Weighted cluster bounds for the symmetric periodic Anderson model on the ladder with unequal legs at n = 2

Spin-½ electrons move on an infinite one-dimensional lattice with sites A and B in each cell. Each site i also has a second orbital, labelled i′. Each cell's bonds, with the far end's cell offset in brackets, are of three types:
  α (one leg): A–A(1), with t = 1
  β (the other leg): B–B(1), with t = 0.5
  γ (rungs): A–B, with t = 1
Each site has three bonds.

  H = −Σ_bonds t T_ij + Σ_sites [(U₂/2) q_i′² − v T_ii′],

with T_ij = Σ_σ (c†_iσ c_jσ + h.c.) and q_i = n_i − 1. Here U₂ = 6 and v = 0.5. There are n = 2 electrons per site, or 4 per cell, and e is the ground-state energy per site. How well do clusters of 2 to 4 sites, and stars, bound e from below?

Bounds are rounded outwards (lower ones down, upper ones up), and levels are rounded down unless marked “about”. Unless stated otherwise, gaps and percentages come from the printed numbers.

Single bonds. Sharing each site's terms equally among its bonds writes H as a sum of two-site operators h.
  α, 1 per cell (1 = A, 2 = A): h = −T_12 − (1/6)(T_11′ + T_22′) + (q_1′² + q_2′²). With N = 0 to 8 electrons the lowest levels are 2, 5/6, −0.2964, −1.2313, −2.0287, −1.2313, −0.2964, 5/6 and 2.
  β, 1 per cell (1 = B, 2 = B): h = −0.5 T_12 − (1/6)(T_11′ + T_22′) + (q_1′² + q_2′²). The levels are 2, 1.25 − (1/12)√13 ≥ 0.9495, −0.0720, −0.6162, −1.0397, −0.6162, −0.0720, 1.25 − (1/12)√13 ≥ 0.9495 and 2.
  γ, 1 per cell (1 = A, 2 = B): the same h as α.
The minima add, so e ≥ [−2.0287 − 1.0397 − 2.0287]/2 ≥ −2.5486.

Stars. Give each site its own terms and half of each of its bonds. Its neighbours then enter through a single orbital 2, with hopping ½√(Σt²).
  A: Σt² = 3 × 1², so h = −√0.75 T_12 − 0.5 T_11′ + 3 q_1′², with lowest levels 3, −0.0879, −1.0699, −1.7994, −1.0699, −0.0879 and 3 for N = 0 to 6.
  B: Σt² = 2 × 0.5² + 1², so h = −√0.375 T_12 − 0.5 T_11′ + 3 q_1′², with lowest levels 3, −0.0844, −0.8148, −1.2988, −0.8148, −0.0844 and 3 for N = 0 to 6.
So e ≥ [−1.7994 − 1.2988]/2 = −1.5491.

Upper bounds come from trial states. Uncorrelated sites, filled at random so as to minimize just the on-site terms, have energy about −0.3028. A Hartree–Fock state in a doubled cell (local spins up to 0.49 per orbital, hardly any net spin) gives e ≤ −1.2572. Matrix-product states of bond dimension 16, 40 and 100 give e ≤ −1.2097, −1.2520 and −1.2608. A gap is the distance from a lower bound to −1.2608, relative to the energy −0.3028 + 1.2608 = 0.9580 gained over the uncorrelated sites.

Anderson's clusters. Averaging a ground state over the lattice's symmetries keeps its energy and gives equivalent terms equal means. So if a cluster operator h has the same total coefficient, for each type of term, as one cell of H, then 2e = ⟨h⟩, which is at least the lowest level λ of h over all sectors of particle number and Sᶻ. Particle–hole symmetry makes a chemical potential unnecessary. A cluster's means refer to the lowest state of h, or to a mixture if there are several. Several clusters (I, II, …) may share h, and then their λ add. In equal sharing, each of them counts once for every symmetric copy that it has per cell. The table gives the lower bound on e when each total is shared equally, and when the shares are optimized. Sites are named by position, so B1 is site B of cell 1.
row | sites | shape | bonds | largest sector | equal weights | optimized | gap | seconds
(a) | A0 B0 A1; A0 B0 B1 | path; path | 1α 1γ; 1β 1γ | 400 | −1.9397 | −1.8704 | 64% | 1
(b) | A0 B0 A1 B1 | 4-ring | 1α 1β 2γ | 4900 | −1.5705 | −1.5705 | 32% | 3
No row reaches the star bound.

Number the sites as listed, from 1. Row (a) has bonds α 13, γ 12 in I and β 23, γ 12 in II. In its certificate, h is the sum over rows of the coefficient times the average of the operators.
operators | equal share | mean at equal shares (uncertified) | optimized coefficient, rounded
T_ii′ on A, total −0.5:
  I: T_11′ | 1/3 | 0.17 | −0.5
  I: T_33′ | 1/3 | 0.22 | 0
  II: T_11′ | 1/3 | 0.56 | 0
T_ii′ on B, total −0.5:
  I: T_22′ | 1/3 | 0.93 | 0
  II: T_22′ | 1/3 | 0.21 | −0.5
  II: T_33′ | 1/3 | 0.56 | 0
T_ij on γ bonds, total −1:
  I: T_12 | 1/2 | 0.85 | −0.66
  II: T_12 | 1/2 | 1.40 | −0.34
q_i′² on A, total 3:
  I: q_1′² | 1/3 | 0.01 | 3
  I: q_3′² | 1/3 | 0.01 | 0
  II: q_1′² | 1/3 | 0.04 | 0
q_i′² on B, total 3:
  I: q_2′² | 1/3 | 0.07 | 0
  II: q_2′² | 1/3 | 0.01 | 3
  II: q_3′² | 1/3 | 0.04 | 0
The terms that leave no choice add −T_13 on I; −0.5 T_23 on II.
With 0, 1, 2, … electrons the lowest levels are about 3.00, −0.10, −1.41, −2.457, −2.457, −2.457, −2.457, −2.457, −2.457, −2.457, −1.41, −0.10, 3.00 on I; 3.00, −0.08, −0.81, −1.284, −1.284, −1.284, −1.284, −1.284, −1.284, −1.284, −0.81, −0.08, 3.00 on II. The proved minima give e ≥ [−2.4573 − 1.2836]/2 ≥ −1.8705. Keeping more decimals of the minima gives −1.8704. Equal weights let ⟨T_22′⟩ in I exceed ⟨T_22′⟩ in II by 0.72, and the optimum brings both to about 0.32.

Reweighting (a) gains 0.0693, or 10% of its gap at equal weights. By the unrounded bounds of separate runs, reweighting only T_ii′ with T_ij gives 78% of that gain and only q_i′² gives 22%.

The gap 0.6096 of (a) splits among the terms of H by the difference of their uncertified means:
term | coefficient per site | mean in the bound | in the best trial state | part of the gap
T_ii′ on A | −0.25 | 0.24912 | 0.30420 | −0.0138
T_ii′ on B | −0.25 | 0.31779 | 0.44304 | −0.0313
T_ij on α bonds | −0.5 | 1.65240 | 0.94528 | 0.3536
T_ij on β bonds | −0.25 | 1.63263 | 0.70573 | 0.2317
T_ij on γ bonds | −0.5 | 1.09717 | 1.00214 | 0.0475
q_i′² on A | 1.5 | 0.01461 | 0.01938 | 0.0072
q_i′² on B | 1.5 | 0.02158 | 0.03136 | 0.0147

Result: −1.5491 ≤ e ≤ −1.2608, a gap of 30%. The lower bound comes from the stars, as worked above.